Sobolev-type inequalities for a quadratic-plus-quartic potential in two dimensions

(a) A particle in two dimensions has H = −∇² + V with V = 2r⁴ + r²/4 (ħ²/2m = 1). E₀ is its lowest energy with angular momentum ℓ = 1. Bound E₀ from below by integrals over the classically allowed region.
(b) As in (a), with V = 2r⁴ + r²/2.
(c) As in (a), with V = 2r⁴ + 2r².

Bounds are rounded outwards (lower ones down, upper ones up), and integrals are rounded up. Gaps and percentages come from the rounded numbers as printed.

(a) Writing ψ = re^(iθ)f(r) makes f a radial function in 4 dimensions, with ∇²f = f″ + 3f′/r and weight r³.

On the line, a well −v binds with energy at most κ², where κ^(2p − 1) = Cₚ∫vᵖ, C₁ = 1/2, C₂ = 3/16 and C₃ = 5/36 (Keller's sharp form of Sobolev's inequality). In the variable ln r, H ≥ μ says that the well r²(μ − V) binds with κ ≤ 1. V increases, so for μ = V(R) it is enough that Cₚ∫r^(2p − 1)(μ − V)ᵖ dr over (0, R) is at most 1.

With r = Rs, μ − V = a(1 − s⁴) + b(1 − s²), where a = 2R⁴ and b = R²/4. Let Iₚ = ∫r^(2p − 1)(μ − V)ᵖ over (0, R).

I₁ = R²(a/3 + b/4) = 2R⁶/3 + R⁴/16. At R = 1.18, with each term rounded up, that is at most 1.8 + 0.122 = 1.922, within the allowed 2, so E₀ ≥ 2·1.18⁴ + (1/4)·1.18² > 4.22.

I₂ = R⁴(a²/12 + 7ab/60 + b²/24) = R¹²/3 + 7R¹⁰/120 + R⁸/384. At R = 1.24, with each term rounded up, that is at most 4.405 + 0.502 + 0.015 = 4.922, within the allowed 16/3, so E₀ ≥ 2·1.24⁴ + (1/4)·1.24² > 5.11.

I₃ = R⁶(8a³/315 + 29a²b/560 + ab²/28 + b³/120) = 64R¹⁸/315 + 29R¹⁶/560 + R¹⁴/224 + R¹²/7680. At R = 1.2, with each term rounded up, that is at most 5.41 + 0.958 + 0.058 + 0.002 = 6.428, within the allowed 36/5, so E₀ ≥ 2·1.2⁴ + (1/4)·1.2² = 2817/625 > 4.50.

Upper bound. The mean energy of any trial state is at least E₀. The state f = e^(−ar²/2) has ⟨rⁿ⁺²⟩/⟨rⁿ⟩ = (n + 4)/(2a), and kinetic energy 2a. So ⟨H⟩ = 2a + 12/a² + 1/(2a), which has a minimum near a = 2.33, and a = 7/3 gives E₀ ≤ 14/3 + 108/49 + 3/14 = 2083/294 < 7.09.

So 5.11 ≤ E₀ ≤ 7.09, a gap of 28% of the height above the bottom of the well. Numerically (uncertified) E₀ ≈ 7.018. On the same scale the lower bounds 4.22, 5.11 and 4.50 miss it by 40%, 27% and 36%, and the upper by 1.0%.

(b) With r = Rs, μ − V = a(1 − s⁴) + b(1 − s²), where a = 2R⁴ and b = R²/2.

I₁ = R²(a/3 + b/4) = 2R⁶/3 + R⁴/8. At R = 1.15, with each term rounded up, that is at most 1.543 + 0.219 = 1.762, within the allowed 2, so E₀ ≥ 2·1.15⁴ + (1/2)·1.15² > 4.159.

I₂ = R⁴(a²/12 + 7ab/60 + b²/24) = R¹²/3 + 7R¹⁰/60 + R⁸/96. At R = 1.23, with each term rounded up, that is at most 3.998 + 0.925 + 0.055 = 4.978, within the allowed 16/3, so E₀ ≥ 2·1.23⁴ + (1/2)·1.23² > 5.334.

I₃ = R⁶(8a³/315 + 29a²b/560 + ab²/28 + b³/120) = 64R¹⁸/315 + 29R¹⁶/280 + R¹⁴/56 + R¹²/960. At R = 1.19, with each term rounded up, that is at most 4.653 + 1.675 + 0.204 + 0.009 = 6.541, within the allowed 36/5, so E₀ ≥ 2·1.19⁴ + (1/2)·1.19² > 4.718.

Upper bound. The state f = e^(−ar²/2) has ⟨rⁿ⁺²⟩/⟨rⁿ⟩ = (n + 4)/(2a), and kinetic energy 2a. So ⟨H⟩ = 2a + 12/a² + 1/a, which has a minimum near a = 2.36, and a = 5/2 gives E₀ ≤ 5 + 48/25 + 2/5 = 183/25 = 7.32.

A more flexible state does better. Take f = (1 + r²/2)φ with φ = e^(−3r²/2), so that f′/φ = −3r³/2 − 2r. Averaging over the normalized φ², ⟨rⁿ⁺²⟩/⟨rⁿ⟩ = (n + 4)/6, so ⟨r²⟩ = 2/3, ⟨r⁴⟩ = 2/3, ⟨r⁶⟩ = 8/9 and ⟨r⁸⟩ = 40/27. Then
  norm = ⟨r⁴/4 + r² + 1⟩ = 1/6 + 2/3 + 1 = 11/6
  kinetic = ⟨9r⁶/4 + 6r⁴ + 4r²⟩ = 2 + 4 + 8/3 = 26/3
  potential = ⟨r⁸/2 + 17r⁶/8 + 5r⁴/2 + r²/2⟩ = 20/27 + 17/9 + 5/3 + 1/3 = 125/27
and E₀ ≤ (26/3 + 125/27)/(11/6) = 718/99 < 7.253.

So 5.334 ≤ E₀ ≤ 7.253, a gap of 27% of the height above the bottom of the well. Numerically (uncertified) E₀ ≈ 7.2357. On the same scale the lower bounds 4.159, 5.334 and 4.718 miss it by 43%, 26% and 35%, and the upper bounds 7.320 and 7.253 by 1.2% and 0.24%.

(c) With r = Rs, μ − V = a(1 − s⁴) + b(1 − s²), where a = 2R⁴ and b = 2R².

I₁ = R²(a/3 + b/4) = 2R⁶/3 + R⁴/2. At R = 1.1, with each term rounded up, that is at most 1.182 + 0.733 = 1.915, within the allowed 2, so E₀ ≥ 2·1.1⁴ + 2·1.1² = 26741/5000 > 5.34.

I₂ = R⁴(a²/12 + 7ab/60 + b²/24) = R¹²/3 + 7R¹⁰/15 + R⁸/6. At R = 1.17, with each term rounded up, that is at most 2.194 + 2.244 + 0.586 = 5.024, within the allowed 16/3, so E₀ ≥ 2·1.17⁴ + 2·1.17² > 6.48.

I₃ = R⁶(8a³/315 + 29a²b/560 + ab²/28 + b³/120) = 64R¹⁸/315 + 29R¹⁶/70 + 2R¹⁴/7 + R¹²/15. At R = 1.13, with each term rounded up, that is at most 1.834 + 2.928 + 1.582 + 0.289 = 6.633, within the allowed 36/5, so E₀ ≥ 2·1.13⁴ + 2·1.13² > 5.81.

Upper bound. The state f = e^(−ar²/2) has ⟨rⁿ⁺²⟩/⟨rⁿ⟩ = (n + 4)/(2a), and kinetic energy 2a. So ⟨H⟩ = 2a + 12/a² + 4/a, which has a minimum near a = 2.58, and a = 5/2 gives E₀ ≤ 5 + 48/25 + 8/5 = 213/25 = 8.52.

So 6.48 ≤ E₀ ≤ 8.52, a gap of 24% of the height above the bottom of the well. Numerically (uncertified) E₀ ≈ 8.471. On the same scale the lower bounds 5.34, 6.48 and 5.81 miss it by 37%, 24% and 31%, and the upper by 0.58%.